Cluster expansion of a lattice gas on the two-sublattice honeycomb lattice: how to share the energy among clusters

The infinite two-sublattice honeycomb lattice consists of the integer points (x, y) with x − y ≡ 1 (type A) or 2 (type B) mod 3, with metric R² = x² + xy + y². Each site has an occupation n = 0 or 1, and H = Σ V nᵢnⱼ + Σ W nᵢnⱼnₖ + Σ Y nᵢnⱼnₖnₗ − Σ μ nᵢ, counting each pair once, with couplings labelled by symmetry class. W acts on every image of the triangle (1,0), (0,1), (0,2) (3/2 per site). Y acts on every image of the centred triangle (1,−1), (1,0), (2,0), (0,1) (1/2 per site).

class | R² | example | pairs per site
1 | 1 | (1,0) to (0,1), A–B | 3/2
2 | 3 | (1,0) to (0,2), A–A | 3/2
2′ | 3 | (2,0) to (0,1), B–B | 3/2

Bound the ground-state energy per site, E₀, for (V₁, V₂, V₂′, W, Y, μ) = (4, 1, 1, 1, 1, 3), (3, −1, −1, 1, 1, 7) and (3, 1, 1, −1, 1, 10).

With spatial averages θ = ⟨n⟩, P = ⟨nᵢnⱼ⟩, T = ⟨nᵢnⱼnₖ⟩ and U = ⟨nᵢnⱼnₖnₗ⟩, the energy per site is E = (3/2)V₁P₁ + (3/2)V₂P₂ + (3/2)V₂′P₂′ + (3/2)WT + (1/2)YU − (1/2)μθ_A − (1/2)μθ_B. If a cluster's energy ε averages to E over its symmetry images, then E₀ ≥ min ε. Equal shares divide each coefficient by the number of such terms in the cluster. Optimized shares, from a linear program, move weight between terms that are congruent under the lattice's symmetries. Consistent marginals also allow differences of congruent products that are not in H, which average to zero too. Every bound is checked exactly on all states. The clusters need not be nested, and a site's letter also stands for its value.

sites | cluster | terms in θ_A, θ_B, P₁, P₂, P₂′, T, U | states up to symmetry
7 | a (1,−1), b (1,0), c (2,0), d (0,1), e (2,1), f (0,2), g (1,2) | 3, 4, 7, 3, 5, 3, 1 | 80
10 | a (2,−2), b (0,−1), c (1,−1), d (3,−1), e (1,0), f (2,0), g (−1,1), k (0,1), l (2,1), m (0,2) | 7, 3, 9, 12, 3, 9, 1 | 208
12 | a (0,−2), b (2,−2), c (0,−1), d (1,−1), e (−2,0), f (−1,0), g (1,0), k (2,0), l (−1,1), m (0,1), o (−2,2), p (0,2) | 6, 6, 12, 9, 9, 9, 3 | 816

For (4, 1, 1, 1, 1, 3), take particles only at (1,0), (1,2), with periods (2,2), (−2,4) (8-site 2×2 cell). Its moments (θ_A, θ_B, P₁, P₂, P₂′, T, U) are (1/4, 1/4, 0, 0, 0, 0, 0), so E₀ ≤ −3/4. The table gives a lowest state of each cluster under equal shares, and its lower bounds. Gaps, in brackets, are relative to the ordering energy (a uniformly random configuration’s energy minus this one’s), 31/32 + 3/4 = 55/32. Consistent marginals gain nothing over optimized shares on these clusters.

sites | lowest state | equal | optimized
7 | 1001100 | −19/20 (12%) | −5/6 (4.8%)
10 | 0011001001 | −57/56 (16%) | −3/4
12 | 110010010011 | −3/2 (44%) | −3/4

So E₀ = −3/4. On 7 sites equal shares pick 1001100, which, averaged over the cluster's symmetries, gives ⟨ac⟩ = 1/2 but ⟨cg⟩ = 0, although these are congruent.

For (3, −1, −1, 1, 1, 7), take vacancies on type A and particles on type B. Its moments are (0, 1, 0, 0, 1, 0, 0), so E₀ ≤ −5. Gaps, in brackets, are relative to the ordering energy, −93/32 + 5 = 67/32. Consistent marginals gain nothing over optimized shares on these clusters.

sites | lowest state | equal | optimized
7 | 1100110 | −293/56 (11%) | −5
10 | 1111011111 | −21/4 (12%) | −5
12 | 110111010111 | −45/8 (30%) | −5

So E₀ = −5. On 7 sites equal shares pick 1100110, which gives ⟨a⟩ = 1 but ⟨g⟩ = 0.

For (3, 1, 1, −1, 1, 10), take vacancies only at (0,1), with periods (3,0), (0,3) (6-site √3×√3 cell). Its moments are (1, 2/3, 2/3, 1, 1/3, 2/3, 0), so E₀ ≤ −13/3. Gaps, in brackets, are relative to the ordering energy, −105/32 + 13/3 = 101/96. Consistent marginals gain nothing over optimized shares on these clusters.

sites | lowest state | equal | optimized
7 | 1100111 | −32/7 (23%) | −13/3
10 | 1101011111 | −395/84 (35%) | −13/3
12 | 110011110011 | −21/4 (87%) | −13/3

So E₀ = −13/3. On 7 sites equal shares pick 1100111, which gives ⟨bc⟩ = 0 but ⟨eg⟩ = 1.

The linear programs for the two largest clusters took 0.09 s on 10 sites and 0.3 s on 12 sites.